A one-dimensional mixture of three Bose gases with contact repulsion

Spinless particles fill an infinite line, with ħ = 1, total density 1 and pair potentials λc δ(x − x′). We bound the ground-state energy per particle, E, at λ = 0.02, 0.2, 0.5 and 2.

Species | Density | Mass | c with A | c with B | c with C
A (boson) | 0.1 | 1 | 2 | 2 | 2
B (boson) | 0.7 | 1 | 2 | 2 | 1
C (boson) | 0.2 | 1 | 2 | 1 | 8

Bounds on E and e(γ) are rounded outwards (lower ones down, upper ones up). Gaps come from the printed numbers.

A Lieb–Liniger gas of density n, inverse mass μ and coupling g has the energy density μn³e(γ)/2, with γ = g/(μn). Here e rises from γ at weak coupling to π²/3, and is enclosed from its integral equation, at the unrounded γ. The lowest state of any symmetry is bosonic, so this is a lower bound for any set of species that share μ and g. Split H into such pieces, where the μ's of those that hold a species add to at most its 1/mass, and the g's of those that hold a pair to at most its λc. The pieces' energies add to a lower bound.

λ | Piece | n | μ | g | γ | e(γ) ≥ | Energy
0.02 | ABC | 1 | 0.4 | 0.02 | 0.0500 | 0.04541 | 0.009082
0.02 | AB | 0.8 | 0.599 | 0.02 | 0.0417 | 0.03823 | 0.005862
0.02 | C | 0.2 | 0.6 | 0.14 | 1.17 | 0.7181 | 0.001723
So E ≥ 0.01666. Unused coupling: AC 0.02.
0.2 | ABC | 1 | 0.48 | 0.2 | 0.417 | 0.3136 | 0.07526
0.2 | AB | 0.8 | 0.52 | 0.2 | 0.481 | 0.3541 | 0.04714
0.2 | C | 0.2 | 0.52 | 1.4 | 13.5 | 2.507 | 0.00521
So E ≥ 0.1276. Unused coupling: AC 0.2.
0.5 | ABC | 1 | 0.53 | 0.5 | 0.943 | 0.6111 | 0.16194
0.5 | AB | 0.8 | 0.465 | 0.5 | 1.34 | 0.7969 | 0.09486
0.5 | C | 0.2 | 0.47 | 3.5 | 37.2 | 2.964 | 0.00557
So E ≥ 0.2623. Unused coupling: AC 0.5.
2 | ABC | 1 | 0.61 | 2 | 3.28 | 1.422 | 0.4337
2 | AB | 0.8 | 0.389 | 2 | 6.43 | 1.974 | 0.1966
2 | C | 0.2 | 0.39 | 14 | 179 | 3.217 | 0.0050
So E ≥ 0.635. Unused coupling: AC 2.

From above, a group of species shares one Lieb–Liniger wavefunction, with μ averaged over its particles and g over its pairs. Groups that overlap are independent, and add the mean field λc n n′ for each two of their species. Separate domains divide the line; n is then the density inside one, and its energy is weighted by its share.

λ | Group | Domain (share) | n | μ | g | γ | e(γ) ≤ | Energy
0.02 | A | 1 (0.1) | 1 | 1 | 0.04 | 0.0400 | 0.03671 | 0.001836
0.02 | B | 2 (0.9) | 7/9 | 1 | 0.04 | 0.0514 | 0.04666 | 0.009879
0.02 | C | 2 (0.9) | 2/9 | 1 | 0.16 | 0.720 | 0.4939 | 0.002439
Mean field adds 0.003111, so E ≤ 0.01727.
0.2 | A | 1 (0.1) | 1 | 1 | 0.4 | 0.400 | 0.30292 | 0.01515
0.2 | B | 2 (0.9) | 7/9 | 1 | 0.4 | 0.514 | 0.37472 | 0.07934
0.2 | C | 2 (0.9) | 2/9 | 1 | 1.6 | 7.20 | 2.0647 | 0.01020
Mean field adds 0.03111, so E ≤ 0.1358.
0.5 | A | 1 (0.11) | 10/11 | 1 | 1 | 1.10 | 0.6872 | 0.02840
0.5 | B | 2 (0.89) | 70/89 | 1 | 1 | 1.27 | 0.7654 | 0.16572
0.5 | C | 2 (0.89) | 20/89 | 1 | 4 | 17.8 | 2.666 | 0.01346
Mean field adds 0.07865, so E ≤ 0.2863.
2 | A | 1 (0.1) | 1 | 1 | 4 | 4.00 | 1.585 | 0.0793
2 | BC | 2 (0.9) | 1 | 1 | 316/81 | 3.90 | 1.565 | 0.7043
So E ≤ 0.784.

Method | λ = 0.02 | λ = 0.2 | λ = 0.5 | λ = 2
E ≥, pieces of one species (0.03 s per λ) | 0.01114 | 0.0795 | 0.1548 | 0.336
E ≥, pieces of up to two species (0.06 s) | 0.01528 | 0.1145 | 0.2329 | 0.548
E ≥, pieces of up to three species (0.07 s) | 0.01666 | 0.1276 | 0.2623 | 0.635
E ≤, all independent | 0.01755 | 0.1436 | 0.3149 | 0.977
E ≤, one group | 0.01801 | 0.1489 | 0.3147 | 0.784
E ≤, all apart | 0.02542 | 0.1936 | 0.3860 | 0.872
E ≤, best grouping | 0.01727 | 0.1358 | 0.2863 | 0.784
best gap/upper bound | 3.5% | 6.0% | 8.4% | 19%